Seven s and d bosons between the U(5) and SU(3) limits: the lowest L = 2 level

In the interacting boson model of a nucleus, seven bosons occupy one s and five d states. With n_d the number of d bosons, d̃_m = (−1)^m d_(−m) and T_k = [d† × d̃] coupled to rank k,
H = 55 n_d − Q·Q + 2 T₄·T₄, Q = d†s + s†d̃ − (√7/2) T₂,
in units of the quadrupole strength. Bound E, the lowest energy with angular momentum L = 2.

After allowing for any numerical error, bounds are rounded outwards (lower ones down, upper ones up), and gaps come from the printed numbers. In the pair matrices, diagonal elements are rounded down, and the others away from zero.

Q is a generator of SU(3), and Q·Q = C/2 − 3L(L + 1)/8, with the Casimir C = λ² + μ² + λμ + 3λ + 3μ. Also T₄·T₄ = 18n_d(n_d + 5)/35 − [3τ(τ + 3) + L(L + 1)]/14, with τ the d bosons' seniority. So at L = 2, H = f − 0.5 C, with f = (421/7) n_d + (36/35) n_d² − (3/7) τ(τ + 3) + 39/28, and E is at least the sum of the parts' minima. This L allows τ = 1, 2, 4, 5, 7 with n_d = τ, τ + 2, …, and f is least at n_d = 1, τ = 1. With C ≤ 14·17 (at λ = 14, μ = 0), E ≥ 60.85 − 119 ≥ −58.15.

H is also a sum over 21 pairs, once one-body terms are shared among 6 partners. On the pair states (s², d²) of spin 0, (sd, d²) of spin 2 and d² of spin 4, the pair Hamiltonian, rounded so that its lowest eigenvalues can only fall, is [−1.6667, −4.4722; −4.4722, 22.3166], [6.475, 3.7417; 3.7417, 21.4238] and 17.6738, with lowest eigenvalues ≥ −2.4735, 5.5907 and 17.6738. So E ≥ 21·(−2.4735) ≥ −51.95. Fixing ⟨L·L⟩ = 6 gives −32.63.

Squares of one-body operators can't be negative, so they can be subtracted from H first, as can any multiple of L·L − 6, which vanishes in this sector. The best choice, rounded, is O₁†·O₁ + 1.781 (L·L − 6), with O₁ = −0.27 d†s + 2.27 s†d̃ + 0.08 (√7/2) T₂. The pair matrices become [−1.2794, −1.7312; −1.7312, 38.8917], [−0.9444, 3.4424; 3.4424, 27.3401] and −1.3551, with lowest eigenvalues ≥ −1.3539, −1.3574 and −1.3551. So E ≥ 21·(−1.3574) ≥ −28.51. Unrounded, the bound is −28.43. Reoptimized, it falls to −32.63 without the squares of rank 2, while any other one kind can be left out to these digits.

The lowest L = 2 states of the three symmetry limits, and diagonalization (64 states), give upper bounds. The relaxations' moments are uncertified.
source | bound on E | ⟨n_d⟩ | ⟨n_d²⟩ | ⟨Q·Q⟩ | ⟨T₄·T₄⟩
U(5) vibrator | ≤ 13.86 | 1.00 | 1.00 | 44.75 | 1.80
O(6) γ-soft rotor | ≤ 96.75 | 2.87 | 10.11 | 83.99 | 11.31
SU(3) rotor | ≤ 163.22 | 4.38 | 20.94 | 116.75 | 19.41
diagonalization | ≤ 8.16 | 1.11 | 1.41 | 57.32 | 2.24
with squares (30 ms) | ≥ −28.43 | 0.26 | 1.58 | 43.73 | 0.62
pairs and L·L (30 ms) | ≥ −32.63 | 0.34 | 2.35 | 53.84 | 1.36
So −28.43 ≤ E ≤ 8.16, with the lower bound from the unrounded squares, which aren't printed. Relative to the quadrupole energy 57.32, the gaps are 116% for the separate Casimirs, 71% for pairs with ⟨L·L⟩ fixed and 64% with squares. Those last two fix only the mean of L·L, and mixing 1/35 of the true L = 14 level into the L = 0 one meets that at the energy (1/35)·371.15 + (34/35)·(−39.03) ≈ −27.31, which no positivity condition could exclude.

Two lower bounds and the upper bound, for even L up to 8:
L | Casimirs | with squares | E ≤
0 | −119.00 | −39.07 | −39.03
2 | −58.15 | −28.43 | 8.16
4 | 5.75 | −3.20 | 58.50
6 | 72.72 | 38.79 | 112.68
8 | 142.74 | 98.01 | 170.96
E(2) − E(0) lies between 10.60 and 47.23, and the ratio [E(4) − E(0)]/[E(2) − E(0)] between 0.94 and 9.21.